Blume–Capel model on the kagome lattice, with J₁, J₂, J₃, J₃′ and D

The infinite kagome lattice consists of the integer points (x, y) with x and y not both even, with metric R² = x² + xy + y². Each site has a spin S = 0 or ±1, and H = Σ J SᵢSⱼ + Σ D Sᵢ², counting each pair once, with couplings labelled by symmetry class.

class | R² | example | pairs per site
1 | 1 | (1,0) to (0,1) | 2
2 | 3 | (−1,0) to (0,1) | 2
3 | 4 | (0,1) to (2,1), a site at its midpoint | 2
3′ | 4 | (−1,0) to (1,0), no site at its midpoint | 1

Bound the ground-state energy per site, E₀, for (J₁, J₂, J₃, J₃′, D) = (6, −1, 1, 1, 6), (6, 2, 1, 1, −1), (10, 1, 1, −2, 1), (8, −1, −3, 4, −1), (4, −1, 1, 2, −1), (−4, −1, 1, −1, 4) and (6, 4, 2, 2, 3).

With spatial averages Q = ⟨S²⟩ and C = ⟨SᵢSⱼ⟩, the energy per site is E = 2J₁C₁ + 2J₂C₂ + 2J₃C₃ + J₃′C₃′ + DQ. An inequality that holds in every state of a small cluster can be averaged over all the cluster's symmetry images. That makes it a linear constraint on these moments in any configuration, periodic or not. Below, a, b, c, … are the values on a cluster's sites, in order, and brackets give the classes of their pairs. Each step adds a constraint that the last optimum violates, and minimizes E again. The steps were picked from a wider search, with the final certificate known.

For (6, −1, 1, 1, 6), E = 6Q + 12C₁ − 2C₂ + 2C₃ + C₃′. Term by term, E ≥ −17 at the moments (Q, C₁, C₂, C₃, C₃′) = (0, −1, 1, −1, −1).
On the pair a (−1,0), b (0,1) [in class 2], the integer N = b−a has ⟨N⟩ = 0 and ⟨N²⟩ = 2Q − 2C₂, so N(N−1) ≥ 0 gives L₁ = Q − C₂ ≥ 0. It was −1 at the last optimum; now linear programming gives E ≥ −15 at (0, −1, 0, −1, −1).
On (1,0), (0,1) [in class 1], a² + b² + 2ab ≥ 0 in all 3² states, so L₂ = Q + C₁ ≥ 0. It was −1; now E ≥ −11 at (1, −1, 1, −1, −1).
On the equilateral triangle a (1,0), b (0,1), c (1,1) [all pairs in class 1], a² + b² + c² + 2ab + 2ac + 2bc ≥ 0 in all 3³ states, so L₃ = Q + 2C₁ ≥ 0. It was −1; now E ≥ −5 at (1, −1/2, 1, −1, −1).
On (1,0), (3,0), (1,2) [ac, bc in class 3; ab in 3′], a² + b² + 2ab + ac + bc ≥ 0 in all 3³ states, so L₄ = Q + C₃ + C₃′ ≥ 0. It was −1; now E ≥ −4 at (1, −1/2, 1, −1, 0).
On the sites of L₃, ab + ac + bc ≥ −1 in all 3³ states, so L₅ = 1 + 3C₁ ≥ 0. It was −1/2; now E ≥ −3 at (2/3, −1/3, 2/3, −1, 1/3).
On (0,1), (1,1), (2,1) [ab, bc in 1; ac in 3], a² + c² + ab + 2ac + bc ≥ 0 in all 3³ states, so L₆ = Q + C₁ + C₃ ≥ 0. It was −2/3; now E ≥ −7/3 at (2/3, −1/3, 2/3, −1/3, −1/3).
The certificate is E + 7/3 = 2L₁ + 2L₃ + L₄ + (7/3)L₅ + L₆, in which no term is negative. From above, a search of periodic cells suggests S = −1 where x − y ≡ 0 mod 3; S = +1 for 2; otherwise S = 0 (9-site √3×√3 cell). Per cell SᵢSⱼ sums to −6 over 18, 12 over 18, −6 over 18 and −3 over 9 pairs, which matches the optimum, so E₀ = −7/3.
Relative to the ordering energy (a uniformly random configuration’s energy minus this one’s), 4 + 7/3 = 19/3, the gap went 232%, 200%, 137%, 42%, 26%, 11%, 0, and dropping one constraint reopens it to 11% (L₁), 11% (L₃), 11% (L₄), 18% (L₅) or 11% (L₆). For general couplings the multipliers are −2J₂ on L₁, 2J₂ − 2J₃ + D on L₃, J₃′ on L₄, (2J₁ − 4J₂ + 2J₃ + J₃′ − 2D)/3 on L₅ and 2J₃ − J₃′ on L₆. Varying J₃′ alone, the proof holds for 0 ≤ J₃′ ≤ 2.

For (6, 2, 1, 1, −1), E = −Q + 12C₁ + 4C₂ + 2C₃ + C₃′. With L₁ to L₆, E ≥ −32/3 at (1, −1/3, −1, −2/3, −1/3).
On (1,−1), (−1,0), (0,1) [all pairs in class 2], ab + ac + bc ≥ −1 in all 3³ states, so L₇ = 1 + 3C₂ ≥ 0. It was −2; now E ≥ −8 at (1, −1/3, −1/3, −2/3, −1/3).
On the sites of L₄, ab + ac + bc ≥ −1 in all 3³ states, so L₈ = 1 + 2C₃ + C₃′ ≥ 0. It was −2/3; now E ≥ −22/3 at (1, −1/3, −1/3, −2/3, 1/3).
On a (1,0), b (0,1), c (1,1), d (2,1), e (1,2), add these lines, whose means follow the arrows:
  ab + ac + bc + cd + ce + de → 6C₁
  ad + be → 2C₂
  ae + bd → 2C₃
Over 3⁵ states the least sum is −2, so L₉ = 1 + 3C₁ + C₂ + C₃ ≥ 0. It was −1; now E ≥ −20/3 at (1, −1/3, −1/3, 1/3, −1).
On a (0,−1), b (−1,0), c (1,0), d (−1,1), e (0,1), add:
  ab + bd + ce + de → 4C₁
  ac + ad + be + cd → 4C₂
  ae + bc → 2C₃′
Over 3⁵ states the least sum is −2, so L₁₀ = 1 + 2C₁ + 2C₂ + C₃′ ≥ 0. It was −4/3; now E ≥ −16/3 at (1, −1/3, −1/3, 1/3, 1/3).
The certificate is E + 16/3 = (4/3)L₅ + 2L₉ + L₁₀ + (1 − Q). Take S = −1 at (1,−2), (1,0), (0,1), (0,3), (1,3), (0,5); otherwise S = +1, with periods (2,0), (−4,8) (12-site cell). Per cell SᵢSⱼ sums to −8 over 24, −8 over 24, 8 over 24 and 4 over 12 pairs, which matches the optimum, so E₀ = −16/3.
Relative to the ordering energy, −2/3 + 16/3 = 14/3, the gap went 114%, 57%, 43%, 29%, 0, and dropping one constraint reopens it to 14% (L₅), 43% (L₉) or 29% (L₁₀). The simpler choice of S = −1 at (1,0), (0,1), (0,3); otherwise S = +1, with periods (2,0), (−2,4) (6-site cell) has moments (1, −1/3, −1/3, 1/3, 1), so the certificate's nonzero term is L₁₀ = 2/3, and it lies 2/3 above the lower bound.

For (10, 1, 1, −2, 1), E = Q + 20C₁ + 2C₂ + 2C₃ − 2C₃′. With L₁ to L₁₀, E ≥ −8 at (2/3, −1/3, −1/3, 1/3, 1).
On (−1,0), (1,0) [in class 3′], (a−b)(a−b−1) ≥ 0 gives L₁₁ = Q − C₃′ ≥ 0. It was −1/3; now E ≥ −23/3 at (1, −1/3, −1/3, 1/3, 1).
The certificate is E + 23/3 = (14/3)L₅ + 2L₉ + L₁₁ + (1 − C₃′). Take S = −1 at (1,0), (0,1), (0,3); otherwise S = +1, with periods (2,0), (−2,4) (6-site cell). Per cell SᵢSⱼ sums to −4 over 12, −4 over 12, 4 over 12 and 6 over 6 pairs, which matches the optimum, so E₀ = −23/3.
Relative to the ordering energy, 2/3 + 23/3 = 25/3, the gap went 4.0%, 0, and dropping one constraint reopens it to 28% (L₅), 24% (L₉) or 4.0% (L₁₁). For general couplings the multipliers are (2J₁ − 6J₃)/3 on L₅, (2J₂ − 2J₃)/3 on L₇, 2J₃ on L₉, D on L₁₁ and −J₃′ − D on (1 − C₃′). Varying J₂ alone, the proof holds for J₂ ≥ 1.

For (8, −1, −3, 4, −1), E = −Q + 16C₁ − 2C₂ − 6C₃ + 4C₃′. With L₁ to L₁₁, E ≥ −55/3 at (1, −1/3, 1, 1, −1).
On the sites of L₄, (2c−a−b)(2c−a−b−1) ≥ 0 gives L₁₂ = 3Q − 4C₃ + C₃′ ≥ 0. It was −2; now E ≥ −46/3 at (1, −1/3, 1, 1/2, −1).
On (1,0), (0,1), (2,1) [ab in 1; ac in 2; bc in 3], (a+b−2c)(a+b−2c−1) ≥ 0 gives L₁₃ = 3Q + C₁ − 2C₂ − 2C₃ ≥ 0. It was −1/3; now E ≥ −15 at (1, −1/3, 5/6, 1/2, −1).
On the sites of L₄, ab − ac − bc ≥ −1 in all 3³ states, so L₁₄ = 1 − 2C₃ + C₃′ ≥ 0. It was −1; now E ≥ −37/3 at (1, −1/3, 1, 0, −1).
On (−1,0), (1,0), (0,1) [bc in 1; ac in 2; ab in 3′], ab − ac − bc ≥ −1 in all 3³ states, so L₁₅ = 1 − C₁ − C₂ + C₃′ ≥ 0. It was −2/3; now E ≥ −35/3 at (1, −1/3, 1, 1/3, −1/3).
On the sites of L₁₃, ab − ac − bc ≥ −1 in all 3³ states, so L₁₆ = 1 + C₁ − C₂ − C₃ ≥ 0. It was −2/3; now E ≥ −101/9 at (1, −1/3, 5/9, 1/9, −7/9).
On a (1,−1), b (1,0), c (−1,1), d (0,1), e (1,1), add:
  bd + be + de − (ab + cd) → C₁
  −(ad + bc) → −2C₂
  −(ae + ce) → −2C₃
  ac → C₃′
Over 3⁵ states the least sum is −2, so L₁₇ = 2 + C₁ − 2C₂ − 2C₃ + C₃′ ≥ 0. It was −4/9; now E ≥ −11 at (1, −1/3, 1/3, 0, −1).
The certificate is E + 11 = (11/2)L₅ + (5/2)L₁₄ + L₁₅ + (1/2)L₁₇ + (1 − Q). Take S = −1 at (1,0), (0,1), (2,1), (3,1), (1,2), (3,3); otherwise S = +1, with periods (4,0), (0,4) (12-site 2×2 cell). Per cell SᵢSⱼ sums to −8 over 24, 8 over 24, 0 over 24 and −12 over 12 pairs, which matches the optimum, so E₀ = −11.
Relative to the ordering energy, −2/3 + 11 = 31/3, the gap went 71%, 42%, 39%, 13%, 6.5%, 2.2%, 0, and dropping one constraint reopens it to 19% (L₅), 6.5% (L₁₄) or 2.2% (L₁₇). Dropping just L₁₅ costs nothing. As C₃ = (1/4)L₅ − (1/4)L₁₄ + (1/2)L₁₅ − (1/4)L₁₇, any configuration within ε of E₀ has −(1/2)ε ≤ C₃ ≤ (1/2)ε.

For (4, −1, 1, 2, −1), E = −Q + 8C₁ − 2C₂ + 2C₃ + 2C₃′. With L₁ to L₁₇, E ≥ −7 at (1, −1/3, 1, −1/3, −1/3).
The certificate is E + 7 = 3L₅ + L₈ + L₁₅ + (1 − Q) + (1 − C₂). Take S = −1 where x − y ≡ 0 mod 3; otherwise S = +1 (9-site √3×√3 cell). Per cell SᵢSⱼ sums to −6 over 18, 18 over 18, −6 over 18 and −3 over 9 pairs, which matches the optimum, so E₀ = −7.
Relative to the ordering energy, −2/3 + 7 = 19/3, dropping one constraint reopens the gap to 16% (L₅) or 11% (L₈). Dropping just L₁₅ costs nothing. As C₃′ = −1/3 + (1/3)L₅ + L₁₅ − (1 − C₂), any configuration within ε of E₀ has −1/3 − ε ≤ C₃′ ≤ −1/3 + ε.

For (−4, −1, 1, −1, 4), E = 4Q − 8C₁ − 2C₂ + 2C₃ − C₃′. With L₁ to L₁₇, E ≥ −9 at (1/3, 1, 1/3, −2/3, 1/3).
On the sites of L₂, (a−b)(a−b−1) ≥ 0 gives L₁₈ = Q − C₁ ≥ 0. It was −2/3, but (1, 1, 1, −1, 1) still reaches −9.
On the sites of L₆, (2b−a−c)(2b−a−c−1) ≥ 0 gives L₁₉ = 3Q − 4C₁ + C₃ ≥ 0. It was −2; now E ≥ −5 at (1, 1, 1, 1, 1).
The certificate is E + 5 = 2L₁₉ + 2(1 − Q) + 2(1 − C₂) + (1 − C₃′). Take S = −1 everywhere. Per cell SᵢSⱼ sums to 6 over 6, 6 over 6, 6 over 6 and 3 over 3 pairs, which matches the optimum, so E₀ = −5.
Relative to the ordering energy, 8/3 + 5 = 23/3, the gap went 52%, 52%, 0, and dropping one constraint reopens it to 52% (L₁₉). For general couplings the multipliers are 2J₃ on L₁₉, 6J₃ − D on (1 − Q), −2J₁ − 8J₃ on (1 − C₁), −2J₂ on (1 − C₂) and −J₃′ on (1 − C₃′). Varying J₂ alone, the proof holds for J₂ ≤ 0.

For (6, 4, 2, 2, 3), E = 3Q + 12C₁ + 8C₂ + 4C₃ + 2C₃′. With L₁ to L₁₉, E ≥ −13/3 at (1/3, −1/6, −1/3, −1/6, 0).
On a (0,−1), b (1,−1), c (2,−1), d (−1,0), e (1,0), f (−1,1), g (0,1), k (1,1), add:
  a² + b² + e² + f² + g² → 5Q
  2(ab + be + eg + fg) + ad + bc + ce + df + ek + gk → 14C₁
  2(ae + af + bg + ck + ef) + bd + dg → 12C₂
  ac + bk + cg + fk → 4C₃
  2(ag + bf) + de → 5C₃′
  ak + cf − (cd + dk) → 0, in a further class 4, with R² = 7
Over 3⁸ states the least sum is −2, so L₂₀ = 2 + 5Q + 14C₁ + 12C₂ + 4C₃ + 5C₃′ ≥ 0. It was −10/3; now E ≥ −32/11 at (16/33, −1/11, −1/3, −13/33, 16/33).
On the sites of L₂₀, add:
  2e² + a² + b² + c² + f² + g² + k² → 8Q
  3(be + ce + eg + ek) + 2(ab + bc + fg + gk) → 20C₁
  4ck + 3(ae + ef) + 2(af + bg) → 14C₂
  2(ac + bk + cg + fk) → 8C₃
  2(ag + bf) → 4C₃′
  2(ak + cf) − 2(cd + dk) → 0, in class 4
Over 3⁸ states the least sum is −2, so L₂₁ = 1 + 4Q + 10C₁ + 7C₂ + 4C₃ + 2C₃′ ≥ 0. It was −10/11; now E ≥ −44/17 at (32/51, −16/51, −1/3, 14/51, 22/51).
On a cluster of 9 sites, optimized weights (not listed), checked on all 3⁹ states, give L₂₂ = 20 + 65Q + 210C₁ + 94C₂ + 68C₃ + 17C₃′ ≥ 0. It was −532/51; now E ≥ −207/83 at (211/249, −13/83, −1/3, −49/249, 37/249).
The certificate is E + 207/83 = (24/83)L₇ + (102/83)L₉ + (85/332)L₂₀ + (47/166)L₂₁ + (3/332)L₂₂. Take S = −1 where 2x + 3y ≡ 0, 1, 3, 7, 9, 10, 12, 14 mod 16; otherwise S = +1 (24-site cell). Per cell SᵢSⱼ sums to −8 over 48, −16 over 48, −8 over 48 and 0 over 24 pairs, and the moments are (1, −1/6, −1/3, −1/6, 0), so −207/83 ≤ E₀ ≤ −7/3. The gap, (47/166)·(1/3) + (3/332)·(22/3) = 40/249, comes from L₂₁ = 1/3 and L₂₂ = 22/3. The search did not close it.
Relative to the ordering energy, 2 + 7/3 = 13/3, the gap went 46%, 13%, 5.9%, 3.7%, and dropping one constraint widens it to 15% (L₇), 7.5% (L₉), 6.1% (L₂₀), 5.8% (L₂₁) or 5.9% (L₂₂). The simpler choice of S = −1 at (1,−2), (1,0), (0,1), (0,3), (1,3), (0,5); otherwise S = +1, with periods (2,0), (−4,8) (12-site cell) has moments (1, −1/3, −1/3, 1/3, 1/3), so the certificate's nonzero terms are L₂₀ = 4/3, L₂₁ = 4/3 and L₂₂ = 12, and it lies (85/332)·(4/3) + (47/166)·(4/3) + (3/332)·12 = 206/249 above the lower bound.

The searches whose results were kept took 0.8 s.